Boundary terms in a cluster bound for the Hubbard model on a chain with four-rings and four sites per cell at n = 1/2

Spin-½ electrons move on an infinite one-dimensional lattice with sites A, B, C and D in each cell. Each cell's bonds, with the far end's cell offset in brackets, are of five types:
  α: A–B
  β: A–D, B–C(1)
  γ: B–C, A–D(1)
  δ: C–D
  ζ: D–C(1)
Coordination numbers are 3 for A and B, and 4 for C and D.

  H = −Σ_bonds t T_ij + Σ_sites U d_i,

with T_ij = Σ_σ (c†_iσ c_jσ + h.c.), n_i = n_i↑ + n_i↓ and d_i = n_i↑ n_i↓. Here t = 1 and U = 3. There are n = 1/2 electrons per site, or 2 per cell, and e is the ground-state energy per site.

Take the cluster A0 B0 C0 D0 C1, with sites numbered 1 to 5 in that order. Sites are named by position, so B1 is site B of cell 1. Which equalities between the means of equivalent operators raise its lower bound on e most, starting from equal weights?

Bounds are rounded outwards (lower ones down, upper ones up). Gaps and percentages come from the printed numbers.

Averaging a ground state over the lattice's symmetries keeps its energy and gives equivalent terms equal means. The equivalent sites are A ~ B and C ~ D. So if a cluster operator h has the same total coefficient, for each type of term, as one cell of H − μ Σ n_i, then 4e − 2μ = ⟨h⟩, which is at least the lowest level λ of h over all sectors of particle number and Sᶻ. Each bound has its own best μ, and a cluster's means refer to a mixture of the lowest states of h with the right density. The cluster has the bonds α 12, β 14 25, γ 23, δ 34, ζ 45. Equal weights give
  h = −(T_12 + T_14 + T_25 + T_34 + T_45) − 2 T_23 + 3(d_1 + d_2) + 2(d_3 + d_4 + d_5) − μ[(n_1 + n_2) + (2/3)(n_3 + n_4 + n_5)],
and e ≥ −1.3756 at μ ≈ −0.09. The largest sector has 100 states. Some of the means that should agree are (uncertified)
  d_1 0.010, d_2 0.070;
  d_3 0.075, d_4 0.041, d_5 0.017;
  T_14 0.787, T_25 0.600;
  n_1 0.315, n_2 0.651;
  n_3 0.667, n_4 0.519, n_5 0.365.

Upper bounds come from trial states. Uncorrelated sites, filled at random so as to minimize just the on-site terms, have energy 0. A Hartree–Fock state with no appreciable local spins and about equal densities on equivalent sites gives e ≤ −1.0323. Matrix-product states of bond dimension 16, 40 and 100 give e ≤ −1.0792, −1.0862 and −1.0869. A gap is the distance from a lower bound to −1.0869, relative to the energy 1.0869 gained over the uncorrelated sites.

If operators F and G are equivalent in the lattice, a multiple of F − G may be added to h, and the best one forces ⟨F⟩ = ⟨G⟩. We write S_i for the spin at i, X_ij = Σ_σ (c†_iσ c_jσ + h.c.) n_i,−σ, Y_ij = Σ_σ (c†_iσ c_jσ + h.c.)(n_i,−σ − n_j,−σ)², S_ij = ½ c†_i σ c_j + h.c. (σ being the Pauli matrices) and R_kij = c†_k↑ c†_k↓ (c_i↓ c_j↑ + c_j↓ c_i↑) + h.c. For the five types of operator whose means disagree most, among simple ones on up to three orbitals, imposing just the most violated relation gives
  n_2 − n_1, with mean 0.336: e ≥ −1.3551;
  n_2 T_14 − n_1 T_25, with mean 0.315: e ≥ −1.3596;
  n_3 − n_5, with mean 0.302: e ≥ −1.3623;
  n_2 T_45 − n_1 T_45, with mean 0.301: e ≥ −1.3629;
  n_2 T_15 − n_1 T_24, with mean 0.220: e ≥ −1.3690.
Each step below makes such trials and keeps the best, reoptimizing all coefficients. An arrow is a translation, and ~ another symmetry.
step | F | G | their sites | ⟨F⟩, ⟨G⟩ before | both after | lower bound | its rise as a share of the starting gap
1 | n_2 | n_1 | B0 ~ A0 | 0.651, 0.315 | 0.535 | −1.3551 | 7.1%
2 | n_3 | n_5 | C0 → C1 | 0.635, 0.288 | 0.492 | −1.3383 | 5.8%
3 | T_24 | T_15 | B0 D0 ~ A0 C1 | 0.894, 0.155 | 0.711 | −1.3257 | 4.4%
4 | n_5 T_14 | n_4 T_25 | C1 A0 D0 ~ D0 B0 C1 | 0.314, 0.186 | 0.303 | −1.3232 | 0.9%
5 | S_5·S_12 | S_4·S_12 | C1 A0 B0 ~ D0 A0 B0 | −0.125, −0.151 | −0.141 | −1.3223 | 0.3%
6 | X_25 | X_14 | B0 C1 ~ A0 D0 | 0.210, 0.163 | 0.186 | −1.3204 | 0.7%
7 | Y_14 | Y_25 | A0 D0 ~ B0 C1 | 0.386, 0.334 | 0.353 | −1.3192 | 0.4%
8 | R_125 | R_214 | A0 B0 C1 ~ B0 A0 D0 | 0.090, 0.058 | 0.075 | −1.3180 | 0.4%
9 | X_34 | X_43 | C0 D0 ~ D0 C0 | 0.125, 0.106 | 0.116 | −1.3175 | 0.2%
10 | X_24 | X_15 | B0 D0 ~ A0 C1 | 0.171, 0.161 | 0.167 | −1.3173 | 0.1%
11 | R_425 | R_514 | D0 B0 C1 ~ C1 A0 D0 | 0.131, 0.119 | 0.126 | −1.3171 | 0.1%
12 | R_145 | R_245 | A0 D0 C1 ~ B0 D0 C1 | 0.130, 0.124 | 0.126 | −1.3171 | 0%

Steps 3, 4, 5, 6, 7, 8, 9, 10, 11 and 12 bring in operators that h did not contain. Rounded to three decimals, the final certificate, at μ = 0.03, adds to h
  0.257(n_2 − n_1) + 0.524(n_3 − n_5) + 0.05(T_24 − T_15) + 0.245(n_5 T_14 − n_4 T_25) + 0.515(S_5·S_12 − S_4·S_12) + 0.631(X_25 − X_14) + 0.219(Y_14 − Y_25) + 0.278(R_125 − R_214) + 0.2(X_34 − X_43) + 0.249(X_24 − X_15) + 0.11(R_425 − R_514) + 0.09(R_145 − R_245).
With 0, 1, 2, … electrons the lowest levels are about 0.00, −2.88, −5.328, −5.328, −5.329, −5.09, −3.68, −1.78, 0.89, 6.05, 11.76. The proved minimum gives e ≥ [−5.3289 + 0.03 × 2]/4 ≥ −1.3173. A separate certificate, not shown, has less rounded coefficients, and its own minimum over all particle numbers gives −1.3171.

Optimizing the weights of H's terms imposes 7 relations and gives −1.3315. Whole families, with P_ij = c†_i↑ c†_i↓ c_j↓ c_j↑ + h.c., add to that:
family | more relations | lower bound | share of that gap closed
+ X_ij | 7 | −1.3180 | 5.5%
+ S_k·S_ij | 6 | −1.3181 | 5.5%
+ R_kij | 6 | −1.3186 | 5.3%
+ n_k T_ij | 6 | −1.3188 | 5.2%
+ T_ij | 1 | −1.3189 | 5.2%
+ S_i·S_j | 2 | −1.3194 | 4.9%
+ Y_ij | 2 | −1.3205 | 4.5%
+ n_k S_i·S_j | 6 | −1.3206 | 4.5%
+ d_k T_ij | 6 | −1.3241 | 3.0%
+ P_ij | 2 | −1.3243 | 2.9%
+ n_i d_j | 7 | −1.3275 | 1.6%
+ n_i n_j | 2 | −1.3284 | 1.3%
+ n_k n_i n_j | 2 | −1.3304 | 0.4%
+ the families on up to two orbitals together | 25 | −1.3168 | 6.0%
+ the families on up to three orbitals together | 63 | −1.3167 | 6.1%
The first eight families' largest mismatches at the optimized weights are X_42 0.185 against X_51 0.072; S_1·S_45 −0.049 against S_2·S_45 −0.174; R_412 0.143 against R_512 0.051; n_1 T_24 0.349 against n_2 T_15 0.024; T_24 0.868 against T_15 0.268; S_1·S_5 0.004 against S_2·S_4 −0.108; Y_24 0.371 against Y_15 0.123; n_2 S_1·S_5 0.008 against n_1 S_2·S_4 −0.028.
The families d_i d_j and d_k S_i·S_j, with eight relations in all, gain next to nothing alone and have no row. The last row took 0.5 s from a warm start, and the twelve chosen relations reach 99.3% of its gain over their starting point.

The gap 0.2298 of the best bound splits among the terms of H by the difference of their uncertified means:
term | coefficient per site | mean in the bound | in the best trial state | part of the gap
d_i on A and B | 1.5 | 0.03606 | 0.03003 | −0.009
d_i on C and D | 1.5 | 0.03192 | 0.03077 | −0.002
T_ij on α bonds | −0.25 | 0.50072 | 0.95071 | −0.112
T_ij on β bonds | −0.5 | 0.91681 | 0.70967 | 0.104
T_ij on γ bonds | −0.5 | 0.96356 | 0.48165 | 0.241
T_ij on δ bonds | −0.25 | 0.58310 | 0.78670 | −0.051
T_ij on ζ bonds | −0.25 | 0.83013 | 0.59251 | 0.059

Result: −1.3167 ≤ e ≤ −1.0869, a gap of 21%. The lower bound comes from adding the families on up to three orbitals together, by a separate certificate that is not shown. The best mean-field energy found, −1.0323, is too high by 0.0546 to 0.2844.